A quantum dot of 16 unit cubes in three layers

Layer 1:
· · · ·
· · · ·
A B C ·
· · · ·

Layer 2:
· D E F
· G H I
J K · ·
L M · ·

Layer 3:
· N · ·
· O P ·
· · · ·
· · · ·

Layers are stacked along z, with x to the right and y up the page. Bound the lowest eigenvalue λ of the continuum −∇² in the union of A to P, with ψ = 0 on its surface. How much does λ rise when one cube is removed?

Bounds, including those on each rise, are rounded outwards (lower ones down, upper ones up). Gaps and rises come from the printed bounds.

Enlarging the dot lowers λ, so the enclosing 4×4×3 box gives λ ≥ π²(1/16 + 1/16 + 1/9) ≥ 2.330. The ball of the same volume 16, with a radius just under 1.5632, lies lower too (Faber–Krahn), so λ ≥ π²/1.5632² ≥ 4.038. Along a wall-to-wall chord of length ℓ, the kinetic energy is at least π²/ℓ² per unit probability. Summed over the axis-parallel chords through a point, 1/ℓ² is 1/16 + 1/9 + 1/4 = 61/144 in D and G; 1/16 + 1/4 + 1/4 = 9/16 in K; 1/9 + 1/4 + 1/4 = 11/18 in H; 1/4 + 1/4 + 1/4 = 3/4 in J and O; 1/16 + 1/4 + 1 = 21/16 in M; 1/9 + 1/4 + 1 = 49/36 in A, B, E, F and I; and no less in C, L, N and P. So λ ≥ 61π²/144 ≥ 4.180.

A plane section, which costs at least its own lowest level (certified separately), can replace two of the chords. Each cube then pays for its section and for the chord normal to it.

normal | sections and their lower bounds | a cheapest cube | λ ≥
x | BDGKMNO 4.65; AJL, EHP 9.58; FI 12.33; C 19.73 | B: 4.65 + π²/9 | 5.74
y | ABCJK, GHIOP 4.69; DEFN 9.35; LM 12.33 | G: 4.69 + π²/16 | 5.30
z | DEFGHIJKLM 3.46; NOP 9.58; ABC 10.96 | D: 3.46 + π²/4 | 5.92

The inscribed 3×2×1 box DEFGHI gives λ ≤ 49π²/36 ≤ 13.44. A better trial state mixes the normalized ground states of four boxes, each extended by zero: u₁ on DEFGHI (3×2×1, level 13.44), u₂ on DGNO (1×2×2, level 14.81), u₃ on GHOP (2×1×2, level 14.81) and u₄ on DGKM (1×4×1, level 20.36). Where they overlap, (∫uᵢuⱼ, ∫∇uᵢ·∇uⱼ) is (0.214, 1.30) for u₁u₂; (0.291, 1.77) for u₁u₃; (0.214, 2.49) for u₁u₄; (0.360, 2.67) for u₂u₃; (0.360, 4.67) for u₂u₄; (0.208, 1.16) for u₃u₄. These are rounded to the safe side, and ψ = 10u₁ + 7u₂ + 8u₃ + u₄ has ∫ψ² ≥ 343.488 and ∫|∇ψ|² ≤ 3935.87, so λ ≤ 11.46.

Hersch's method gives each shared face its own number p, and adds p∫ψ² over that face to the energy on one side and −p∫ψ² on the other, which changes nothing in total. Each cube then separates into intervals with these Robin coefficients at their ends (∞ at walls), and λ is at least the lowest cube's level. The table gives each interval's two coefficients and its ground state, with rounded constants and coordinates measured within the cube, and adds up the exact levels, each rounded down.

cube | x ends: ground state | y | z | level ≥
A | (∞, −0.6): sin(1.05x) | (∞, ∞): sin(πy) | (∞, −1.6): sinh(1.43z) | 1.10 + 9.86 − 2.04 = 8.92
B | (0.6, 3.3): sin(1.52(1−x) + 0.43) | (∞, ∞): sin(πy) | (∞, −1.9): sinh(1.80z) | 2.30 + 9.86 − 3.24 = 8.92
C | (−3.3, ∞): sinh(3.29(1−x)) | (∞, ∞): sin(πy) | (∞, ∞): sin(πz) | −10.83 + 9.86 + 9.86 = 8.89
D | (∞, 0.7): sin(1.92x) | (−0.6, ∞): sin(1.05(1−y)) | (∞, 1): sin(2.03z) | 3.68 + 1.10 + 4.11 = 8.89
E | (−0.7, 1.6): sinh(0.412(1−x) + 0.26) | (−1.2, ∞): sinh(0.790(1−y)) | (∞, ∞): sin(πz) | −0.17 − 0.63 + 9.86 = 9.06
F | (−1.6, ∞): sinh(1.43(1−x)) | (−0.6, ∞): sin(1.05(1−y)) | (∞, ∞): sin(πz) | −2.04 + 1.10 + 9.86 = 8.92
G | (∞, 0.6): sin(1.88x) | (1, 0.6): cos(1.18y − 0.70) | (∞, 0.9): sin(1.99z) | 3.53 + 1.38 + 3.97 = 8.88
H | (−0.6, 2.1): sin(0.399(1−x) + 0.19) | (∞, 1.2): sin(2.09y) | (∞, 1.3): sin(2.12z) | 0.15 + 4.37 + 4.49 = 9.01
I | (−2.1, ∞): sinh(2.03(1−x)) | (∞, 0.6): sin(1.88y) | (∞, ∞): sin(πz) | −4.12 + 3.53 + 9.86 = 9.27
J | (∞, −1.4): sinh(1.14x) | (2.1, ∞): sin(2.31(1−y)) | (1.6, ∞): sin(2.20(1−z)) | −1.31 + 5.33 + 4.83 = 8.85
K | (1.4, ∞): sin(2.15(1−x)) | (1.7, −1): sinh(0.905y + 0.59) | (1.9, ∞): sin(2.27(1−z)) | 4.61 − 0.82 + 5.14 = 8.93
L | (∞, 0.4): sin(1.79x) | (∞, −2.1): sinh(2.03y) | (∞, ∞): sin(πz) | 3.20 − 4.12 + 9.86 = 8.94
M | (−0.4, ∞): sin(1.26(1−x)) | (∞, −1.7): sinh(1.55y) | (∞, ∞): sin(πz) | 1.59 − 2.42 + 9.86 = 9.03
N | (∞, ∞): sin(πx) | (−1.3, ∞): sinh(0.978(1−y)) | (−1, ∞): (1−z) | 9.86 − 0.96 = 8.90
O | (∞, 1): sin(2.03x) | (∞, 1.3): sin(2.12y) | (−0.9, ∞): sin(0.542(1−z)) | 4.11 + 4.49 + 0.29 = 8.89
P | (−1, ∞): (1−x) | (∞, ∞): sin(πy) | (−1.3, ∞): sinh(0.978(1−z)) | 9.86 − 0.96 = 8.90

Hence λ ≥ 8.85, set by J, which beats the planes' 5.92. Subdividing tightens this. Each row below uses the optimal p on its grid for the lower bound, and Rayleigh–Ritz with piecewise triquadratic functions for the upper one. Graded parts grow as 1:3:5 from both ends.

parts per side | numbers p | functions | lower | upper | gap/upper | time
1 | 21 | 43 | 8.95 | 10.41 | 14% | 9 ms
2 equal | 276 | 639 | 9.34 | 10.16 | 8.1% | 40 ms
4 equal | 2640 | 6559 | 9.67 | 10.07 | 4.0% | 0.5 s
4 graded | 2640 | 6559 | 9.77 | 10.04 | 2.7% | 0.6 s
6 graded | 9396 | 23903 | 9.88 | 10.02 | 1.4% | 3.5 s

Removing a cube can only raise λ. The same method encloses the new level, here for seven of the cubes, favouring the well-occupied ones, beside the (uncertified) probability that each held before. Rises are measured from [9.88, 10.02].

removed | probability | lower | upper | rise
D | 13% | 11.23 | 11.56 | 12% to 18%
F | 0.6% | 9.89 | 10.17 | at most 3.0%
G, which cuts off ABCJKLM | 30% | 11.85 | 12.07 | 18% to 23%
H | 21% | 11.35 | 11.63 | 13% to 18%
K, which cuts off ABCJLM | 1.8% | 10.07 | 10.31 | 0.49% to 4.4%
O | 14% | 11.34 | 11.62 | 13% to 18%
P | 6.0% | 11.11 | 11.41 | 10% to 16%